Two bosons and an impurity in a one-dimensional trap

Two identical bosons A of mass 1 and an atom B of mass 2 move on a continuous line, each in a harmonic trap with ħ = ω = 1. Pairs repel by gδ(x − x′), with g(AA) = 1 and g(AB) = 10. E is the lowest level of even parity of the internal motion, without the centre of mass's ½.

Bounds are rounded outwards (lower ones down, upper ones up). Gaps come from the printed numbers.

In mass-scaled coordinates this is a plane oscillator, where a pair of reduced mass μ makes a δ line of strength γ = g√μ: 1√(1/2) = 0.70711 for AA and 10√(2/3) = 8.1650 for AB. Each ordering fills a wedge of angle φ, with cos²φ = (1/2) × (2/3)/1² = 1/3 (54.736°) for AAB and cos²φ = (2/3) × (2/3)/2² = 1/9 (70.529°) for ABA. Free levels are 1, 3, 3, 5, 5, 5, 7, 7, …, and hard cores on all three pairs give 1 + 180°/70.529° in ABA, so 1 ≤ E ≤ 3.553.

In the free state with (0, 0) quanta along and across AA, √π V = 0.70711 + 2 × 8.1650 ≈ 17.037, so first order estimates 1 + 17.037/√π = 10.612, beyond even the hard-core value.

Weinstein weakens each line by letting it act on only n Hermite modes. With G their free resolvent, each negative eigenvalue of 1/γ + G(ε) is a level lifted above ε. Take ε = 2.35 and the mode exp(−x²/2), which leaves 1.85 for the motion across. On one line G = Γ(−0.675)/2Γ(−0.175) = 0.3135. Between lines √π G = Σⱼ C(2j, j) 4⁻ʲ cos²ʲφ/(2j + 1 − ε):
AA and AB: −1/1.35 + (1/6)/0.65 + (1/24)/2.65 + (5/432)/4.65 + (35/10368)/6.65 + …, so the whole series gives G = −0.2626
AB and the other AB: −1/1.35 + (1/18)/0.65 + (1/216)/2.65 + (5/11664)/4.65 + 4.17×10⁻⁵/6.65 + …, so G = −0.3687.
On AA and the normalized sum of the AB modes (whose coupling to AA gains √2), 1/γ + G = [[1.4142 + 0.3135, −0.3714], [−0.3714, 0.1225 + 0.3135 − 0.3687]], with eigenvalues −0.012 and 1.81. Of one free level under 2.35, none can stay, so E ≥ 2.35. At 2.4, [[1.781, −0.333], [−0.333, 0.140]] lifts zero of one, too few.

Rayleigh–Ritz with polynomials in each wedge's polar coordinates gives upper bounds. Gaps are relative to the shift from 1, about 1.93.
n | trial functions | lower | upper | gap | time
1 | 6 | 2.35 | 3.16 | 42% | 80 ms
2 | 15 | 2.891 | 2.931 | 2.1% | 90 ms
4 | 45 | 2.9242 | 2.9294 | 0.27% | 0.10 s
8 | 91 | 2.9281 | 2.9294 | 0.067% | 0.14 s
16 | 191 | 2.92901 | 2.92933 | 0.017% | 0.25 s
32 | 305 | 2.929231 | 2.929325 | 0.0049% | 0.56 s
So 2.929231 ≤ E ≤ 2.929325. Eight modes give 2.519 without AA (whose trial ⟨V⟩ is 0.311) and 1.306 without AB (whose trial ⟨V⟩ is 0.176).

The same methods enclose the other low levels of this symmetry.
level | free | bounds (lower at n = 8) | all cores hard
second | 3 | [3.414111, 3.414174] | 1 + 180°/54.736° ≈ 4.289 in AAB
third | 3 | [4.8416, 4.8457] | 3 + 180°/70.529° ≈ 5.552 in ABA
fourth | 5 | [5.38901, 5.38926] | 3 + 180°/54.736° ≈ 6.289 in AAB
fifth | 5 | [6.085922, 6.085930] | 5 + 180°/70.529° ≈ 7.552 in ABA
sixth | 5 | [6.7711, 6.7807] | 1 + 360°/54.736° ≈ 7.577 in AAB

Scaling all couplings:
g(AA), g(AB) | lower at n = 16 | upper
0.1, 1 | 1.70698 | 1.70709
0.5, 5 | 2.59141 | 2.59181
2, 20 | 3.27505 | 3.27525
10, 100 | 3.532907 | 3.532923